Slicing a valley into transverse oscillators

(a) A particle in two dimensions has H = −∇² + V with V = 3x⁴ − 2x³ + (2x² + 2)²y² (ħ²/2m = 1). E₀ is its lowest energy. Bound E₀ from below by solving for y at fixed x, and from above by a trial state.
(b) As in (a), with V = 3x⁴ − 2x³ + (3x² + 2)²y².
(c) As in (a), with V = 3x⁴ − 2x³ + (4x² + 2)²y².

Bounds are rounded outwards (lower ones down, upper ones up). Gaps and percentages come from the rounded numbers as printed.

(a) At fixed x the y oscillator has energy at least 2x² + 2. So E₀ is at least the lowest level of a particle on the line, for which now V = 3x⁴ − 2x³ + 2x² + 2. For real W(x), integrating ‖ψ′ + Wψ‖² by parts gives H = A†A + U, with A = d/dx + W and U = V + W′ − W². As A†A ≥ 0, E₀ ≥ inf U, and a number lies under U if the difference can be written with no negative term.

With W = ax, U = 3x⁴ − 2x³ + (2 − a²)x² + a + 2, and inf U is largest near a = 1.51. For W = 3x/2,
  W′ = 3/2 and W² = 9x²/4
  U = 3x⁴ − 2x³ − x²/4 + 7/2
  U − 67/20 = 3x⁴ − 2x³ − x²/4 + 3/20 = 3(x² − x/3 − 1/6)² + (5/12)(x − 2/5)² ≥ 0
so E₀ ≥ 67/20 = 3.35.

With W = bx + a, U = 3x⁴ − 2x³ + (2 − b²)x² − 2abx − a² + b + 2, and inf U is largest near a = −0.144 and b = 1.79. For W = 11x/6 − 1/6,
  W′ = 11/6 and W² = 121x²/36 − 11x/18 + 1/36
  U = 3x⁴ − 2x³ − 49x²/36 + 11x/18 + 137/36
  U − 53/15 = 3x⁴ − 2x³ − 49x²/36 + 11x/18 + 49/180 = 3(x² − x/3 − 3/10)² + (1/72)(x + 2/5)² + 11x²/120 ≥ 0
so E₀ ≥ 53/15 > 3.53.

Upper bound, in the plane. Under ψ², let x and y be independent Gaussians with variances α and β, and means x₀ and 0. The Gaussian has ⟨H⟩ = 1/(4α) + 1/(4β) + 3x₀⁴ − 2x₀³ + 18x₀²α − 6x₀α + 9α² + β(4x₀⁴ + 24x₀²α + 8x₀² + 12α² + 8α + 4), and α = 1/5, β = 1/5 and x₀ = 1/10 give E₀ ≤ 5/4 + 5/4 + 2743/10000 + 15521/12500 < 4.02.

So 3.53 ≤ E₀ ≤ 4.02, a gap of 12% of the zero-point energy (4.01). Numerically (uncertified) E₀ ≈ 3.946. On the same scale the lower bounds 3.35 and 3.53 miss it by 15% and 10%, and the upper by 1.8%. The problem on the line has its level near 3.916, so slicing causes 7.2% of the best lower bound's miss.

(b) At fixed x the y oscillator has energy at least 3x² + 2. So E₀ is at least the lowest level of a particle on the line, for which now V = 3x⁴ − 2x³ + 3x² + 2.

With W = ax, U = 3x⁴ − 2x³ + (3 − a²)x² + a + 2, and inf U is largest near a = 1.76. For W = 5x/3,
  W′ = 5/3 and W² = 25x²/9
  U = 3x⁴ − 2x³ + 2x²/9 + 11/3
  U − 29/8 = 3x⁴ − 2x³ + 2x²/9 + 1/24 = (x − 1/2)²[3(x + 1/6)² + 1/30] + (16/45)(x − 3/16)² ≥ 0
so E₀ ≥ 29/8 > 3.62.

With W = bx + a, U = 3x⁴ − 2x³ + (3 − b²)x² − 2abx − a² + b + 2, and inf U is largest near a = −0.115 and b = 2.02. For W = 2x − 1/10,
  W′ = 2 and W² = 4x² − 2x/5 + 1/100
  U = 3x⁴ − 2x³ − x² + 2x/5 + 399/100
  U − 7567/2000 = 3x⁴ − 2x³ − x² + 2x/5 + 413/2000 = 3(x² − x/3 − 1/4)² + (1/6)(x − 3/10)² + 1/250 ≥ 0
so E₀ ≥ 7567/2000 > 3.78.

Upper bound, in the plane. The Gaussian has ⟨H⟩ = 1/(4α) + 1/(4β) + 3x₀⁴ − 2x₀³ + 18x₀²α − 6x₀α + 9α² + β(9x₀⁴ + 54x₀²α + 12x₀² + 27α² + 12α + 4), and α = 3/16, β = 3/16 and x₀ = 1/16 give E₀ ≤ 4/3 + 4/3 + 16963/65536 + 1432443/1048576 < 4.30.

So 3.78 ≤ E₀ ≤ 4.30, a gap of 12% of the zero-point energy (4.25). Numerically (uncertified) E₀ ≈ 4.189. On the same scale the lower bounds 3.62 and 3.78 miss it by 13% and 9.6%, and the upper by 2.6%. The problem on the line has its level near 4.139, so slicing causes 12% of the best lower bound's miss.

(c) At fixed x the y oscillator has energy at least 4x² + 2. So E₀ is at least the lowest level of a particle on the line, for which now V = 3x⁴ − 2x³ + 4x² + 2.

With W = ax, U = 3x⁴ − 2x³ + (4 − a²)x² + a + 2, and inf U is largest near a = 2.00. For W = 2x,
  W′ = 2 and W² = 4x²
  U = 3x⁴ − 2x³ + 4
  U − 63/16 = 3x⁴ − 2x³ + 1/16 = (x − 1/2)²[(x + 1/2)² + 2x²] ≥ 0
so E₀ ≥ 63/16 > 3.93.

With W = bx + a, U = 3x⁴ − 2x³ + (4 − b²)x² − 2abx − a² + b + 2, and inf U is largest near a = −0.0957 and b = 2.22. For W = 9x/4 − 1/8,
  W′ = 9/4 and W² = 81x²/16 − 9x/16 + 1/64
  U = 3x⁴ − 2x³ − 17x²/16 + 9x/16 + 271/64
  U − 323/80 = 3x⁴ − 2x³ − 17x²/16 + 9x/16 + 63/320 = 3(x² − x/3 − 1/4)² + (5/48)(x + 3/10)² ≥ 0
so E₀ ≥ 323/80 > 4.03.

Upper bound, in the plane. The Gaussian has ⟨H⟩ = 1/(4α) + 1/(4β) + 3x₀⁴ − 2x₀³ + 18x₀²α − 6x₀α + 9α² + β(16x₀⁴ + 96x₀²α + 16x₀² + 48α² + 16α + 4), and α = 1/6, β = 1/6 and x₀ = 1/15 give E₀ ≤ 3/2 + 3/2 + 1471/7500 + 206108/151875 < 4.56.

So 4.03 ≤ E₀ ≤ 4.56, a gap of 12% of the zero-point energy (4.48). Numerically (uncertified) E₀ ≈ 4.415. On the same scale the lower bounds 3.93 and 4.03 miss it by 11% and 8.6%, and the upper by 3.2%. The problem on the line has its level near 4.344, so slicing causes 18% of the best lower bound's miss.